The saturation field of the spin-3/2 Heisenberg J₁–J₂ chain with biquadratic and bicubic exchange

Each site n ∈ ℤ has a spin Sₙ of length 3/2 (ħ = 1), and

H = H₀ − h Sᶻ_total, with H₀ = Σₙ [Sₙ·Sₙ₊₁ + 0.5 Sₙ·Sₙ₊₂ − 0.2 (Sₙ·Sₙ₊₁)² − 0.1 (Sₙ·Sₙ₊₂)² + 0.05 (Sₙ·Sₙ₊₁)³].

Bracket h_sat, the least h at which the polarized state is a ground state.

Bounds and percentage ranges are rounded outwards (lower ends down, upper ends up), but values after ≈ are rounded to the nearest. Excesses come from the printed numbers.

The polarized state has ⟨H₀⟩ = 9/4 + 0.5 × 9/4 − 0.2 × 81/16 − 0.1 × 81/16 + 0.05 × 729/64 = 621/256 per site. A magnon (one spin lowered by a step) of momentum k costs h + T(k), with T(k) = −1197/320 + (861/320) cos k + 1.05 cos 2k.

With u = cos k, h + T = h + 2.1u² + (861/320)u − 1533/320. This is h at k = 0 and h − 861/160 at k = π. Over all k, the largest root in h occurs at cos k = −41/64. Below it a magnon lowers the energy, so h_sat ≥ h₁ = 46305/8192 ≈ 5.65247.

N magnons that change H₀ by E prove h_sat ≥ −E/N. A site named twice is lowered twice. On Bloch sums of the magnon pairs S₁S₁, S₁S₂, S₁S₃ and S₁S₄ with momentum 0, H₀ changes by [[−11.83125, 2.84375√3, 1.1√3, 0], [2.84375√3, −2107/320, 861/320, 1.05], [1.1√3, 861/320, −7.53125, 861/320], [0, 1.05, 861/320, −7.48125]], with lowest level at most −14.8613, so h_sat ≥ 7.4306, above h₁. Each row below limits the span from the first magnon to the last, in sites, which cramps the larger N.

N | greatest span | states | momentum | mean span | h_sat ≥ | above h₁?
2 | 48 | 49 | 0 | 0.3 | 7.4336 | yes
3 | 24 | 325 | π | 0.4 | 7.7547 | yes
4 | 12 | 454 | 0 | 6.7 | 7.3703 | yes
5 | 8 | 478 | π | 5.1 | 7.5421 | yes
6 | 6 | 392 | 0 | 4.5 | 7.6277 | yes

The three magnons favour S₁S₁S₁ (59%), S₁S₁S₂ (19%) and S₁S₂S₂ (19%), with the rest spread over other configurations.

From above, H is the sum of the translates of

K = (1/2) (S₁·S₂ + S₂·S₃ + S₁·S₃) − (1/10) [(S₁·S₂)² + (S₂·S₃)² + (S₁·S₃)²] + (1/40) [(S₁·S₂)³ + (S₂·S₃)³] − h[(1/3) (Sᶻ₁ + Sᶻ₂ + Sᶻ₃)],

whose polarized state lies below all its states with 1, 2, 3 and 4 magnons beyond h ≈ 6.054, 8.080, 8.6512 and 6.488 respectively (no larger number needs more than the highest of these), so h_sat ≤ 8.652. Longer runs of sites, and added terms that cancel between translates, give these upper bounds:

cluster | equal shares | best terms added | excess over 7.7547 | time
S₁S₂S₃ | 8.652 | 8.055 | 3.9% | 0.09 s
S₁…S₄ | 9.398 | 7.860 | 1.4% | 0.3 s

So 7.7547 ≤ h_sat ≤ 7.860, which exceeds h₁ by 37.1 to 39.1%. The lower bound comes from the row with N = 3 and greatest span 24, and the upper from the row S₁…S₄, by separate certificates that are not printed.

With coupling g on (Sₙ·Sₙ₊₁)³, and 2, 3 and 4 magnons kept within spans of only 32, 16 and 10 sites, which can understate or hide their binding:

g | h₁ | reached at | from 2 to 4 magnons | best upper bound on S₁…S₄
0.025 | 848421/163840 ≈ 5.1784 | k ≈ 0.693π | 6.8593 (N = 3) | 6.9927
0.075 | 1007181/163840 ≈ 6.1473 | k ≈ 0.752π | 8.6525 (N = 3) | 8.7403
0.1 | 68229/10240 ≈ 6.6630 | cos k = −25/32 | 9.5517 (N = 3) | 9.6263
0.15 | 317709/40960 ≈ 7.7566 | cos k = −59/64 | 11.3528 (N = 3) | 11.4062
0.2 | 8.925 | k = π | 13.1559 (N = 3) | 13.2011